Certifying the spin gap of an 11-site piece of the triangular lattice in the Hubbard model

The sites, with one orbital each, lie on a triangular grid:

   1
 2   3   4   5   6
       7       8
         9  10
      11

The 14 nearest-neighbour bonds are 1–2–3–4–5–6, 9–10, 1–3, 3–7, 4–7, 5–8, 6–8, 7–9, 8–10 and 9–11. The Hamiltonian is H = −t Σ hᵢⱼ + U Σ nᵢ↑nᵢ↓, where hᵢⱼ = Σσ (c†ᵢσ cⱼσ + h.c.) hops along a bond. Here t = 1 and U = 3, so energies are in units of t.

For 12 electrons in this finite lattice model, E(S) is the lowest energy with total spin S. Which spin lies lowest, and by how much?

Bounds are rounded outwards (lower ones down, upper ones up). Gaps and ratios come from the rounded numbers.

The one-electron levels are −2.813, −2.178, −1.588, −1.030, −0.152, 0.513, 1 (twice), 1.351, 1.792 and 2.106, so 12 free electrons close a shell below a gap of 0.487. The table has the first four of the six possible spins.

S | multiplets | free electrons | E(S) ≤ (Lanczos vector)
0 | 60,984 | −14.50 | −5.9735
1 | 98,010 | −14.01 | −5.9487
2 | 45,375 | −12.86 | −5.3997
3 | 8,470 | −10.48 | −4.1676

The trial states suggest Δ = E(1) − E(0) ≈ 0.0248, but a positive lower bound on Δ needs a lower bound on E(1) above −5.9735. We minimize ⟨H⟩ over moments for which ⟨A†B⟩ is a positive semidefinite matrix, and verify the dual solution in interval arithmetic. The sector enters as ⟨A†Z⟩ = 0 for Z = Σnᵢ − 12 and the total Sᶻ − S and S⁺, which annihilate a multiplet's top state. Moments are averaged over the symmetry (1↔2). Rung 0 draws A and B from 1, cᵢσ, nᵢ, nᵢ↑nᵢ↓, cᵢ↑cᵢ↓ and the spins Sᵢ, and each later rung adds a family, all together with adjoints, spin-rotated images and i ↔ j.

rung | added | moments | seconds | E(0) ≥ | E(1) ≥ | Δ ≥ | Δ ≤
0 | – | 341 and 625 | 0.2 | −11.1413 | −10.9834 | −5.0099 | 5.1926
1 | nᵢ↓cᵢ↑ on the 11 sites | 478 and 899 | 0.4 | −7.4196 | −7.1749 | −1.2014 | 1.4709
2 | Sᶻᵢcⱼ↑ + S⁻ᵢcⱼ↓ on the 14 bonds | 1141 and 2289 | 5.7 | −6.5389 | −6.4060 | −0.4325 | 0.5902
3 | c†ⱼ↓cᵢ↑cᵢ↓ on the 14 bonds | 2216 and 4494 | 29 | −6.4791 | −6.3414 | −0.3679 | 0.5304

No rung proves Δ > 0: the last leaves 0.3927 between the bounds on E(1), which is 16 times the expected gap. The differences of each rung's two lower bounds, 0.2447, 0.1329 and 0.1377 from rung 1 on, are only estimates. At rung 1, a rotation-invariant mixture with only ⟨S²⟩ ≥ 2 has 478 moments and gives E(1) ≥ −7.4196, a loss of 0.2447. Keeping Sᶻ = 1 but dropping the condition on S⁺ gives −7.1749, with no loss at these digits.

Some uncertified moments at rung 3, beside the symmetry-averaged trial states', are:

moment | S = 0, optimum | S = 0, trial | S = 1, optimum | S = 1, trial
⟨Sᶻ₁⟩ | 0.000 | 0.000 | 0.209 | 0.280
⟨Sᶻ₃⟩ | 0.000 | 0.000 | 0.005 | −0.048
⟨Sᶻ₄⟩ | 0.000 | 0.000 | 0.056 | 0.067
⟨Sᶻ₅⟩ | 0.000 | 0.000 | 0.050 | 0.020
⟨Sᶻ₆⟩ | 0.000 | 0.000 | 0.186 | 0.265
⟨Sᶻ₇⟩ | 0.000 | 0.000 | 0.104 | 0.115
⟨Sᶻ₈⟩ | 0.000 | 0.000 | 0.013 | −0.026
⟨Sᶻ₉⟩ | 0.000 | 0.000 | −0.003 | −0.008
⟨h₁₂⟩ | 0.912 | 0.389 | 0.647 | 0.380
⟨h₁₃⟩ | 0.786 | 0.991 | 0.874 | 0.999
⟨h₃₄⟩ | 0.736 | 0.766 | 0.745 | 0.698
⟨h₃₇⟩ | 0.923 | 0.778 | 0.830 | 0.823
⟨h₄₅⟩ | 1.173 | 1.080 | 1.121 | 1.115
⟨h₄₇⟩ | 0.687 | 0.867 | 0.786 | 0.898
⟨h₅₆⟩ | 0.798 | 0.960 | 0.835 | 0.888
⟨h₅₈⟩ | 0.682 | 0.685 | 0.675 | 0.697
electrons per orbital at −0.152 | 1.662 | 1.734 | 1.595 | 1.754
electrons per orbital at 0.513 | 1.237 | 0.994 | 1.090 | 0.990
electrons per orbital at 1.000 | 0.533 | 0.631 | 0.643 | 0.627
electrons per orbital at 1.351 | 0.172 | 0.156 | 0.197 | 0.156

For other values of U the first rungs give these lower bounds on Δ.

U | E(0) ≤ | E(1) ≤ | difference | rung 1 | rung 2
−8 | −52.189 | −47.387 | 4.802 | 2.800 | 3.205
−2 | −22.160 | −21.168 | 0.992 | 0.444 | 0.608
1 | −11.237 | −10.977 | 0.260 | 0.018 | 0.176
2 | −8.382 | −8.293 | 0.089 | −0.661 | −0.172
4 | −3.946 | −3.908 | 0.038 | −1.562 | −0.589
8 | 2.279 | 2.336 | 0.057 | −2.176 | −0.847
16 | 11.702 | 11.750 | 0.048 | −2.343 | −0.889